Stretching zero-point energy of 2-methyl-1-buten-3-yne

Consider the 6 bonds to hydrogen of 2-methyl-1-buten-3-yne (SMILES C#CC(=C)C), leaving out all other motion: 1 and 2 are C–H (1.103 Å, a = 1.94 Å⁻¹); 3 is C–H (1.100 Å, a = 1.93 Å⁻¹); 4 is C–H (1.093 Å, a = 1.91 Å⁻¹); 5 is C–H (1.092 Å, a = 1.91 Å⁻¹); 6 is C–H (1.074 Å, a = 1.87 Å⁻¹). With Δrᵢ a bond's extension and aᵢ its Morse parameter, let xᵢ = aᵢΔrᵢ ∈ ℝ, pᵢ = −i∂/∂xᵢ and yᵢ = 1 − exp(−xᵢ). Wilson's kinetic matrix and B3LYP/def2-SVP force constants, rounded and without couplings under 0.4%, give symmetric matrices g and f. In cm⁻¹, H = p·gp + y·fy, with

p·gp = 68.2(p₁² + p₂²) + 67.5p₃² + 66.1(p₄² + p₅²) + 63.4p₆² − 3.1p₁p₂ − 3.4(p₁p₃ + p₂p₃) − 4.8p₄p₅,
y·fy = 35100(y₁² + y₂²) + 36200y₃² + 38700y₄² + 39100y₅² + 46300y₆² + 460y₁y₂.

Bound its lowest eigenvalue E. All claims are about this model, not about experiment.

Bounds, including any figure marked "at least", are rounded outwards (lower ones down, upper ones up); within lower bounds, ε and d·η/2 are rounded up, and the bonds' energies down. The percentages below come from the printed numbers.

Uncoupled, each bond would be a Morse oscillator with energy √(gᵢᵢfᵢᵢ) − gᵢᵢ/4, in all 2·1530.147 + 1546.295 + 1582.872 + 1591.116 + 1697.457 = 9478.034. Since |2gᵢⱼpᵢpⱼ| ≤ ε(gᵢᵢpᵢ² + gⱼⱼpⱼ²) for ε = |gᵢⱼ|/√(gᵢᵢgⱼⱼ), and likewise for f, paying for the cross terms leaves the shares (0.951, 0.951, 0.948, 0.963, 0.963, 1) of the gᵢᵢ and (0.993, 0.993, 1, 1, 1, 1) of the fᵢᵢ. So E ≥ 2·1487.31 + 1505.98 + 1553.61 + 1561.7 + 1697.45 = 9293.36, and with one quantum in bond 1 the next level is at least 12170.69.

Completing a square with any vector field F(x) gives p·gp ≥ div F − F·g⁻¹F. Take F = N(y − η) for a matrix N with diagonal d, so that div F = Σdᵢ(1 − yᵢ), and put η = f⁻¹d/2. What remains is a quadratic form, and

E ≥ tr N − d·η/2 whenever f − Nᵀg⁻¹N ⪰ 0.

For N = diag(1514.6, 1514.6, 1523.7, 1570, 1578.2, 1713.3) that matrix has the pivots 1420, 1210, 1.82, 1360, 3.87, 0.365, and E ≥ 9414.4 − 96.20. The choice N = √(gf) makes the matrix vanish. Its trace is half the sum of the harmonic frequencies 3034.7, 3119.1, 3147.7, 3159.7, 3265.3, 3426.6, which before their rounding is at least 9576.5514. It has d = (1546.91, 1546.91, 1562.92, 1599.13, 1607.38, 1713.31) and η = (0.0219, 0.0219, 0.0216, 0.0207, 0.0206, 0.0185), whose unrounded values give d·η/2 ≤ 99.6241.

From above, take the product of exp(−bᵢ(1 − mᵢ)xᵢ + bᵢyᵢ), with b = (22.69, 22.69, 23.16, 24.2, 24.32, 27.02) and means ⟨y⟩ = m = (0.0219, 0.0219, 0.0216, 0.0207, 0.0206, 0.0185). Its energy is 4689.50 (kinetic) + 4688.96 (variances) + 99.80 (m·fm). Ritz's method multiplies it by polynomials in y. Each distance below is to the best opposite bound, 9476.937152 or 9476.937153, relative to the anharmonic correction 99.6241.

method | bound | distance | time
N diagonal | ≥ 9318.20 | 159% | 30 ms
N on bonds that meet (14 entries) | ≥ 9476.9273 | 0.0099% | 20 ms
N full (36 entries) | ≥ 9476.9273 | 0.0099% | 8 ms
degree 0 (1 function) | ≤ 9478.3 | 1.4% | 30 ms
degree 2 (28 functions) | ≤ 9476.957 | 0.020% | 30 ms
degree 4 (210 functions) | ≤ 9476.937181 | 2.9×10⁻⁵% | 50 ms
degree 6 (924 functions) | ≤ 9476.937153 | 1.0×10⁻⁶% | 60 ms

Temple's inequality, with the variance 0.001726 at degree 6 and the next level's bound 12170.69, gives E ≥ 9476.937152. That beats the full N. So 9476.937152 ≤ E ≤ 9476.937153 for 2-methyl-1-buten-3-yne, and the uncoupled value is too high by at least 1.0.

Forcing some entries of N to zero, and maximizing its trace again, shows what the 5 kinds of pair with the largest |NᵢⱼNⱼᵢ| are worth; the loss is the fall in the lower bound. Couplings are relative to the geometric mean of the diagonal, and the correlation of the y's is the Ritz state's.

pairs | bonds | in g | in f | correlation | loss
(4,5) | C–H, C–H | −0.036 | 0 | −0.018 | 57
(1,3) (2,3) | C–H, C–H | −0.025 | 0 | −0.012 | 54
(1,2) | C–H, C–H | −0.023 | 0.007 | −0.015 | 25
(1,4) (2,4) | C–H, C–H | 0 | 0 | −1×10⁻¹¹ | <0.3
(1,5) (2,5) | C–H, C–H | 0 | 0 | −1×10⁻¹¹ | <0.3

For other masses, recalculate the full N, and the Ritz value at degree 6 with b and m adapted to the new g. A deuteron on bond 1 makes g₁₁ = 36.75 and 9073.010 ≤ E ≤ 9073.022. A deuteron on bond 3 makes g₃₃ = 36.37 and 9068.687 ≤ E ≤ 9068.699. A deuteron on bond 4 makes g₄₄ = 35.61 and 9058.782 ≤ E ≤ 9058.794. A deuteron on bond 5 makes g₅₅ = 35.61 and 9056.588 ≤ E ≤ 9056.600. A deuteron on bond 6 makes g₆₆ = 34.18 and 9028.9137 ≤ E ≤ 9028.9235. In this model deuterium therefore prefers bond 6 (C–H), by at least 27 cm⁻¹.

Gaps and ratios use the printed bounds unless stated. Intermediate decimals and uncertified values are each rounded from full precision. The final lower bound is from Temple's inequality.